Temple's bound for an excited level of Be₂H₄¹¹⁺ as a piece of the body-centred cubic lattice

Nuclei 1–6, of charges 1, 4, 1, 1, 4, 1, are fixed at (0,2,2), (1,1,1), (2,0,0), (2,0,2), (3,1,1) and (4,2,2), in units of 0.6/√3. An electron in ℝ³, at distances r₁, …, r₆ from them, has H = −½Δ − 1/r₁ − 4/r₂ − 1/r₃ − 1/r₄ − 4/r₅ − 1/r₆ in atomic units. We enclose the lowest level E that transforms like x under Cs, about the centroid, from a trial function's mean ⟨H⟩ and variance σ².

Bounds are rounded outwards (lower ones down, upper ones up), and gaps come from the printed numbers. Each basis's ⟨H⟩ and Eckart's numerator are rounded up, and ρ and Eckart's denominator down.

The point group Cs makes the sites within {1,6} and {2,5} equivalent. The distances, which the sums use unrounded, are
site | to 1 | to 2 | to 3 | to 4 | to 5 | to 6 | others' charge/distance, summed
1 | 0 | 0.6 | 1.2 | 0.980 | 1.15 | 1.39 | 12.7
2 | 0.6 | 0 | 0.6 | 0.6 | 0.693 | 1.15 | 11.6
3 | 1.2 | 0.6 | 0 | 0.693 | 0.6 | 1.2 | 16.4
4 | 0.980 | 0.6 | 0.693 | 0 | 0.6 | 0.980 | 16.8

All trial functions below have E's symmetry. If ρ is at most the next level of that symmetry, then ⟨(H−E)(H−ρ)⟩ ≥ 0, so E ≥ ⟨H⟩ − σ²/(ρ − ⟨H⟩) once ⟨H⟩ < ρ. Birman–Schwinger with N Sturmian shells on each of the 6 sites and a bounded tail certifies these floors under the first three such levels:
N | lowest | second | third | time
2 | −21.8 | −12.2 | −10.7 | 20 ms
4 | −17.7 | −8.79 | −7.86 | 30 ms
6 | −17.1 | −8.39 | −7.59 | 60 ms
8 | −17.0 | −8.31 | −7.54 | 0.3 s
11 | −16.88 | −8.279 | −7.524 | 3.4 s
So take ρ = −8.28.

As a first trial function u, add up
e^(−12rᵢ²) for i = 1, and its negative for i = 6;
5e^(−2.5rᵢ²) + 10e^(−12rᵢ²) + 5e^(−80rᵢ²) for i = 2, and its negative for i = 5.
With T = −½Δ and V = T − H, normalized u has ⟨T⟩ = 11.60, ⟨V⟩ = 28.26, ‖Tu‖² = 348.4, 2⟨Tu,Vu⟩ = 1103.9 and ⟨V²⟩ = 1098.8. So ⟨H⟩ is in [−16.66, −16.65] and σ² = ‖Hu‖² − ⟨H⟩² ≈ 348.4 − 1103.9 + 1098.8 − 277.5, from unrounded integrals, is at most 65.9, which gives E ≥ −16.66 − 65.9/8.37 ≥ −24.6.

Now give each site Gaussians with exponents 0.25×2.5ʲ, j = 0–32 for s, 0–16 for p, 0–7 for d and 2–5 for f, and keep their combinations of that symmetry; the interval integrals take 15 s. Temple uses the Ritz vector, and Lehmann's bound is Temple's maximized over the basis, which grows in j or in angular momentum, whichever gives the smaller σ². The split is the percentage of σ² within 0.025 of a site, from 0.025 to 0.25, and beyond 0.25 (uncertified).
basis | size | ⟨H⟩ | σ² ≤ | split | Temple | Lehmann | its gap/(−E)
s, j≤4 | 10 | −16.20 | 101 | 42/52/6 | −29.0 | −19.5 | 20%
s, j≤7 | 16 | −16.78 | 55.2 | 88/11/1 | −23.3 | −18.8 | 12%
s, j≤11 | 24 | −16.804 | 10.9 | 96/2/2 | −18.09 | −17.65 | 5.0%
s, j≤16 | 34 | −16.804 | 1.50 | 71/11/18 | −16.98 | −16.97 | 0.99%
s, j≤21 | 44 | −16.8047 | 0.549 | 22/30/48 | −16.870 | −16.865 | 0.36%
sp, j≤21 | 180 | −16.8228 | 0.180 | 66/15/19 | −16.844 | −16.841 | 0.11%
sp, j≤26 | 190 | −16.82289 | 0.0792 | 22/34/44 | −16.8322 | −16.8299 | 0.042%
spd, j≤26 | 302 | −16.82368 | 0.0135 | 83/7/10 | −16.8253 | −16.8252 | 0.0090%
spd, j≤32 | 314 | −16.823682 | 0.00325 | 28/31/41 | −16.82407 | −16.82399 | 0.0018%
spdf, j≤32 | 394 | −16.823693 | 0.00152 | 50/18/32 | −16.82388 | −16.82386 | 0.00099%
In the last row Temple's bound is 0.00152/8.54 ≈ 0.00018 under ⟨H⟩, and beats the Sturmian floor −16.88.

Raising the top exponent from 5960 to 582077 divides σ² by 7.3 and lifts Temple's bound by 1.1, while the unrounded ⟨H⟩ moves by 7×10⁻⁵. A missing cusp costs variance in proportion to (charge × ψ)² at the site. The best ψ has |ψ| = 0.43 at {1,6}, |ψ| = 3.8 at {2,5}, |ψ| < 0.0001 at {3} and |ψ| < 0.0001 at {4}, which, counting every site, predicts shares of <1%, 100%, <1% and <1%; within 0.025 of the sites, the row s, j≤11 has <1%, 100%, <1% and <1%. In the row s, j≤4, Lehmann's vector cuts Temple's error, measured from −16.823693, 4.5-fold although only 34% of it is the wanted state; 37% is the last row's second Ritz state, at −8.26.

Leaving out some of the 394 functions moves the two unrounded bounds as follows:
left out | ⟨H⟩ rises by | Lehmann falls by
j>11 | 6.5×10⁻⁵ | 0.22
exponents up to 0.625 | 4.5×10⁻⁷ | 1.4×10⁻⁶
p | 0.00061 | 0.0061
d | 0.00051 | 0.0035
f | 1.1×10⁻⁵ | 0.00013
those on {1,6} | 0.0017 | 0.0037
those on {2,5} | 1.1 | 0.83
those on {3} | 6.0×10⁻⁵ | 0.00076
those on {4} | 7.5×10⁻⁵ | 0.00097

With ρ = −12.2 from N = 2, Temple's last gap would be 0.00033 in place of 0.00018. Lehmann's method with two levels under ρ = −7.53 gives E ≥ −16.82385. Its floor for the second level of this symmetry, with the second Ritz value, puts that level in [−8.26078, −8.26029], which is [8.56291, 8.56356] above E. By Eckart's inequality, at most (⟨H⟩ − E)/(ρ − E) ≤ 0.00016/8.54 ≤ 1.9×10⁻⁵ of the last Ritz vector's squared norm lies outside the true state. Altogether −16.82385 ≤ E ≤ −16.823693.